¹⁹F in the d5/2–s1/2–d3/2 shell model with a Gaussian force

¹⁹F is modelled as one proton and two neutrons outside an inert ¹⁶O core, in the finite basis of the orbits 0d5/2, 1s1/2 and 0d3/2 at ε = 0, 0.9 and 5.1 MeV. They interact only through the force v exp(−r₁₂²/b²), for oscillator orbitals of length b, with v = −36, −24, 12 and 60 MeV in triplet-even, singlet-even, triplet-odd and singlet-odd states. Bound the ground-state energy E, the lowest of 128 levels.

Bounds are rounded outwards (lower ones down, upper ones up). Gaps come from the printed numbers.

Diagonal elements of the interaction V, in MeV:
d5/2–d5/2, J = 0…5: −1.64, 0.65, −0.30, −0.67, −0.03, −2.82
d5/2–s1/2, J = 2, 3: 0.56, −2.78 (T = 0) and −0.89, 0.56 (T = 1)
d5/2–d3/2, J = 1…4: −3.46, −2.22, −0.22, −2.82 (T = 0) and 0.86, 0.18, 0.43, −1.42 (T = 1)
s1/2–s1/2, J = 0, 1: −1.95, −2.93
s1/2–d3/2, J = 1, 2: −2.78, −0.56 (T = 0) and 0.56, −0.41 (T = 1)
d3/2–d3/2, J = 0…3: −0.81, −0.10, −0.09, −2.02
Between J = 0 pairs in d5/2, s1/2, d3/2, V ≈ [−1.64, −0.64, −2.04; −0.64, −1.95, −0.52; −2.04, −0.52, −0.81].

Average over all determinants of protons (d5/2)¹, neutrons (d5/2)². Pair counts times means of the unrounded V, isospin 0 then 1, are (7/6)·(−1.608) + (11/6)·(−0.229) for d5/2–d5/2. With Σε = 0, this centroid gives E ≤ −2.29.

H is the sum over 3 pairs of V + (ε₁ + ε₂)/2, whose lowest eigenvalues, with their (J, T), are at least −3.946 (1, 0), −3.245 (3, 0), −2.823 (5, 0) and −2.649 (0, 1). So E ≥ 3·(−3.946) ≥ −11.84.

Minimizing ⟨H⟩ over two-body density matrices that obey necessary conditions gives a lower bound. Coupled to good angular momentum, the matrix has 63 entries, with ⟨T²⟩ ≥ 3/4. D, Q and G require ⟨O†O⟩ ≥ 0 for O = aa, a†a† and a†a, and T1 and T2 require ⟨O†O + OO†⟩ ≥ 0 for a†a†a† and a†a†a, in blocks labelled by the rank and isospin of O. Where a row's optimum clearly violates a block not yet imposed, one is named.
conditions | blocks, largest size | E ≥ | gap | violated eigenvalue | time
D | 10, 5 | −9.90 | 43% | G(2, 0): −0.14 | 20 ms
DQ | 20, 5 | −9.90 | 43% | G(2, 0): −0.14 | 30 ms
DG | 22, 8 | −8.41 | 15% | T2(5/2, 1/2): −0.021 | 70 ms
DQG | 32, 8 | −8.41 | 15% | T2(5/2, 1/2): −0.021 | 70 ms
+T1 | 45, 22 | −8.41 | 15% | T2(5/2, 1/2): −0.021 | 0.1 s
+T2 | 60, 66 | −8.27 | 13% | – | 0.8 s
From above, Hartree–Fock (80 ms) gives −6.26 and diagonalization (128 states, 10 ms) gives −7.60. So −8.27 ≤ E ≤ −7.60 MeV, with the lower bound from the +T2 row, whose own certificate isn't printed. Gaps to that upper bound are shares of 5.31 MeV, the trial state's gain below the centroid.

In the trial state, the DQG certificate's squares make up its gap of 0.81 MeV (G 82%, D 18%). Of its 12 G blocks, these matter most. Listed, from unrounded values, are the lowest eigenvalue at the DQ optimum, the MeV lost if the block is dropped, its squares' value in the trial state, and the main transitions in its leading square.
block | eigenvalue | loss | value | transitions
(1, 0) | −0.13 | 0.45 | 0.16 | 45% d3/2→d3/2, 38% d3/2→d5/2, 12% d5/2→d5/2
(2, 0) | −0.14 | 0.092 | 0.39 | 63% d3/2→s1/2, 16% s1/2→d5/2, 12% d5/2→s1/2
(3, 0) | −0.11 | 0.0069 | 0.10 | 63% d3/2→d5/2, 19% d3/2→d3/2, 10% d5/2→d5/2

The orbits' occupations (uncertified), and the number of pairs in the fullest J = 0 isotriplet, with I the total spin:
optimum | d5/2 | s1/2 | d3/2 | pairs | ⟨I²⟩
DQ | 1.83 | 0.72 | 0.45 | 1.50 | −15.2
DQG | 2.13 | 0.67 | 0.20 | 1.31 | 5.1
+T1 | 2.13 | 0.67 | 0.20 | 1.31 | 5.1
+T2 | 2.03 | 0.73 | 0.24 | 1.09 | 3.9
Hartree–Fock | 1.89 | 0.89 | 0.22 | 0.32 | 15.3
diagonalization | 1.51 | 1.24 | 0.25 | 0.66 | 0.8

Neighbouring nuclei, with the same H, have these two lower bounds and upper bound:
nucleus | DQG | +T2, proton number fixed exactly | E ≤
¹⁸F | −2.83 | −2.83 | −2.82
¹⁹F | −8.41 | −7.89 | −7.60
²⁰F | −13.45 | −9.92 | −8.52
²¹F | −16.80 | −11.40 | −10.69
For ¹⁹F itself, fixing the proton number sharpens the result to E ≥ −7.89 MeV. Removing a neutron from ¹⁹F changes E by 4.77 to 5.07 MeV. E(¹⁸F) + E(²⁰F) − 2E(¹⁹F) is between 2.45 and 4.44, so ¹⁹F lies below its neighbours' mean.